Gap between bands 1 and 2 of a Dirac cone in a square superlattice with plane group p4mm

In the infinite plane, H = σ·p + U + mσz with p = −i∇ and

U = −0.2 C₂
m = 0.5 + 0.3 C₁
C₁ = cos x + cos y
C₂ = cos 2x cos 2y

The coordinates are the phases of the reciprocal basis vectors b₁ and b₂, the second anticlockwise of the first, and energies are in units of ħ|b₁| times the cone's velocity. Reciprocal vectors G = (h, j) have integer entries, and |G|² = h² + j². Number the bands in order as …, −1, 1, …, continuing from the bare cones. Bound Δ = min E₂(k) − max E₁(k).

Bounds, including those on ‖W‖ and |k| below, are rounded outwards (lower ones down, upper ones up). Percentages and bounds on Δ come from the printed numbers.

Subdivision and term-by-term estimates bound the two entries of W = U + mσz: −0.3 ≤ 0.5 + 0.3 C₁ − 0.2 C₂ ≤ 1.06 and −1.3 ≤ −0.5 − 0.3 C₁ − 0.2 C₂ ≤ 0.06. So ‖W‖ ≤ 1.3.

H has no lowest level, so a truncated matrix A gives no bound by itself. In the window |E| < 1.3, and for |k| ≤ 0.708, an omitted wave keeps a margin d = |G| − 0.708 − 1.3 − 1.3. If every d is positive, the omitted block of H − E has an inverse between ±1/d, even while W is being switched on. So by the Schur complement, with N states kept, bands 1 and 2 lie between levels N/2 + 1 and N/2 + 2 of A − R and the same levels of A + R, where R = Σ W|p⟩⟨p|W/d over the omitted states. A bound counts only if it falls inside the window. Where a coarse search puts the edges:

states | least d | E₁ at M, in A | certified | E₂ at M, in A | certified
18 | (√4 − 0.708) − 2.6 ≈ −1.31 | 0.6443 | no bound | 0.8084 | no bound
42 | (√8 − 0.708) − 2.6 ≈ −0.48 | 0.6500 | no bound | 0.8061 | no bound
90 | (√16 − 0.708) − 2.6 ≈ 0.69 | 0.6493 | [0.6485, 0.6500] | 0.8047 | [0.8040, 0.8054]
162 | (√26 − 0.708) − 2.6 ≈ 1.79 | 0.64906 | [0.64905, 0.64907] | 0.80449 | [0.80448, 0.80449]

In A, E₁ is too low with 18 states and too high with 42 or 90 states, and E₂ is too high with 18, 42 or 90 states. The lattice's symmetries, with the spin turned to match and time reversed for each reflection, leave 1/8 of the zone, a triangle with corners Γ = (0, 0), X = (1/2, 0) and M = (1/2, 1/2).

k | bare cones | E₁ | E₂
Γ | 0, 1.00 | [0.426, 0.427] | [1.075, 1.076]
X | 0.50, 0.50 | [0.541, 0.542] | [0.812, 0.813]
M | 0.71, 0.71 | [0.649, 0.650] | [0.804, 0.805]

A is affine in k. On a triangle, the top Ritz value of A + R in the centre's states up to band 1 is convex, and so greatest at a corner. Six triangles give E₁ ≤ 0.658:

corners | top Ritz value there
Γ, X, (1/4, 1/4) | 0.442, 0.600, 0.528
(1/4, 1/4), X, (1/2, 1/4) | 0.552, 0.558, 0.598
(1/4, 1/4), (1/2, 1/4), (3/8, 3/8) | 0.534, 0.610, 0.609
(3/8, 3/8), (1/2, 1/4), (1/2, 3/8) | 0.617, 0.592, 0.631
(3/8, 3/8), (1/2, 3/8), (7/16, 7/16) | 0.610, 0.634, 0.639
(7/16, 7/16), (1/2, 3/8), M | 0.640, 0.633, 0.658

For E₂, add to A − R a large multiple of the projector on the centre's states up to band 1. By its rank, the least eigenvalue is still at most the level that bounds E₂. That is concave, and so least at a corner. Six triangles give E₂ ≥ 0.781:

corners | least eigenvalue there
Γ, (1/4, 0), (1/4, 1/4) | 1.064, 0.913, 0.893
(1/4, 0), (3/8, 1/8), (1/4, 1/4) | 0.910, 0.842, 0.899
(1/4, 0), X, (3/8, 1/8) | 0.902, 0.784, 0.845
(1/4, 1/4), X, (1/2, 1/4) | 0.875, 0.784, 0.808
(1/4, 1/4), (1/2, 1/4), (3/8, 3/8) | 0.894, 0.797, 0.833
(3/8, 3/8), (1/2, 1/4), M | 0.828, 0.812, 0.781

Conversely, E₁ ≥ 0.649056 at M and E₂ ≤ 0.804489 there too, so Δ ≤ 0.155433. The slack is the distance to that, as a share of its size. Now bisect the worst cell repeatedly, each half keeping its parent's bound if that is better.

triangles | max E₁ ≤ | min E₂ ≥ | Δ ≥ | slack | time
6 + 6 | 0.658 | 0.781 | 0.123 | 21% | 2.4 s
24 + 24 | 0.649061 | 0.804469 | 0.155408 | 0.016% | 10 s

So 0.155408 ≤ Δ ≤ 0.155433. Discarding the cells whose bounds rule them out puts the maximum within 0.0028 of M and the minimum within 0.0056 of M, up to symmetry.